A pseudospin-9/2 Bose gas with collision energies 8, 1, 0, 8, 9: bounds for all particle numbers

N bosons share the 10 states of a pseudospin f = 9/2, such as the lowest Landau level of a sphere with 9 vortices. With n_F the number of pairs of total spin F = 1, 3, 5, 7, 9,
H = 8 n₁ + n₃ + 8 n₇ + 9 n₉.
Bound the ground-state energy E_N for every N, and the energy per pair e = lim 2E_N/N².

Bounds are rounded outwards (lower ones down, upper ones up), and the certificate's constant and x_F terms down. Gaps and percentages come from the printed numbers, and pair fractions are rounded to sum to 1.

The energy per pair is linear in the fractions x_F of pairs with each F, and any condensate bounds it from above. In one Zeeman state the x_F are squared Clebsch–Gordan coefficients, and the energies are about 9 for |9/2⟩, 8.529 for |7/2⟩, 5.839 for |5/2⟩, 5.312 for |3/2⟩ and 6.153 for |1/2⟩. The lowest has x = (0, 100/429, 7/39, 504/2431, 84/221). Among all superpositions of two Zeeman states, the following have the two lowest interior minima. The state √p |9/2⟩ + √(1 − p) |−5/2⟩ has 9 p² + (6452/1105) (1 − p)² + (6301/2431) p(1 − p), which is at most 4.154 at p = 0.371. The state √p |9/2⟩ + √(1 − p) |−3/2⟩ has at most 9 p² + 5.3125 (1 − p)² + 4.8014 p(1 − p), which is at most 4.422 at p = 0.306. Varying all 10 amplitudes gives e ≤ 4.131, with x ≈ (0.0004, 0.1656, 0.3779, 0.1434, 0.3127).

For k = 1, …, 9, the rank-k multipole's square, N + 2 Σ R_k(F) n_F with the 6j symbol R_k(F) = 10{9/2 9/2 F; 9/2 9/2 k}, isn't negative. So G_k = Σ R_k(F) x_F ≥ −1/(N − 1), which tends to 0. Minimizing over the x_F under such conditions bounds e from below. Start from e ≥ 0 at x₅ = 1, and each time impose the violated one that gains most. Bounds come from the unrounded minima.
1. G₁ = (−95 x₁ − 75 x₃ − 39 x₅ + 13 x₇ + 81 x₉)/99 is −13/33 there. Imposing G₁ ≥ 0 gives e ≥ 2.925, at x₅ = 27/40 and x₉ = 13/40. In its place, G₅ (which was −0.40) would give 0.466, G₂ (which was −0.29) would give 0.452 and G₄ (which was −0.020) would give 0.257.
2. G₅ = (−338 x₁ + 387 x₃ − 339 x₅ + 376 x₇ + 36 x₉)/858 is −0.253 there. Imposing G₅ ≥ 0 gives e ≥ 3.883, at x₃ ≈ 0.2589, x₅ ≈ 0.3384 and x₉ ≈ 0.4027. In its place, G₂ (which was −0.017) would give 2.996.
3. G₄ = (1534 x₁ − 1041 x₃ − 51 x₅ + 664 x₇ + 324 x₉)/2574 is −0.0607 there. Imposing G₄ ≥ 0 gives e ≥ 4.112, at x₃ ≈ 0.168, x₅ ≈ 0.379, x₇ ≈ 0.138 and x₉ ≈ 0.315. In its place, G₆ (which was −0.0030) would give 3.894.
All 9 now hold. As Σ x_F = 1,
8 x₁ + x₃ + 8 x₇ + 9 x₉ ≥ 4.1127 + 5.129 G₁ + 5.106 G₅ + 3.784 G₄ + 8.5654 x₁,
so for every N, 4.1127 N(N − 1) − 14.019 N ≤ 2E_N ≤ 4.131 N(N − 1). This certificate is rounded.

Unrounded, the best condensate has, for k ≤ 8, G₁ ≈ 1.9×10⁻⁶, G₂ ≈ 0.050, G₃ ≈ 0.24, G₄ ≈ 0.0021, G₅ ≈ 0.0012, G₆ ≈ 0.060, G₇ ≈ 0.14, G₈ ≈ 0.17. With its energy rounded up to 4.131, the excess of 0.0183 over 4.1127 comes from the certificate's terms (multiplier times value in the unrounded state), led by 3.784·0.00210 for G₄ (43%), 5.106·0.00121 for G₅ (34%) and 8.5654·0.000367 for x₁ (17%). The other 6% is rounding and smaller terms.

Any q of the bosons have at least the q-particle ground energy, so that energy per pair also bounds e. It can be taken for the plain H, or after subtracting the best multiples of the G_k.
q | levels | e ≥, plain | e ≥, with G_k | gap | time
2 | 5 | 0.000 | 4.112 | 1.1% | 2 ms
3 | 15 | 0.222 | 4.112 | 1.1% | 80 ms
4 | 43 | 1.850 | 4.112 | 1.1% | 0.2 s
6 | 227 | 2.520 | 4.112 | 1.1% | 0.4 s
8 | 910 | 3.040 | 4.112 | 1.1% | 3 s
Gaps are shares of 322/55 − 4.131, the gain over the mean pair energy. So 4.112 ≤ e ≤ 4.131. With the energy capped at that upper bound, the linear program proves that the optimal condensate has x₁ ≤ 0.003 and a spin per boson, √(24.75 G₁), of at most 0.30.

At finite N, the bounds on E_N are:
N | ≥ (same certificate) | ≥ (linear program at this N) | ≤ (diagonalization) | ≤ (condensate)
5 | 6.0 | 14.2 | 23.4 | 41.4
6 | 19.6 | 28.7 | 37.9 | 62.0
8 | 59.0 | 69.3 | 85.2 | 115.7
9 | 84.9 | 95.4 | 112.4 | 148.8
12 | 187.3 | 197.2 | 222.9 | 272.7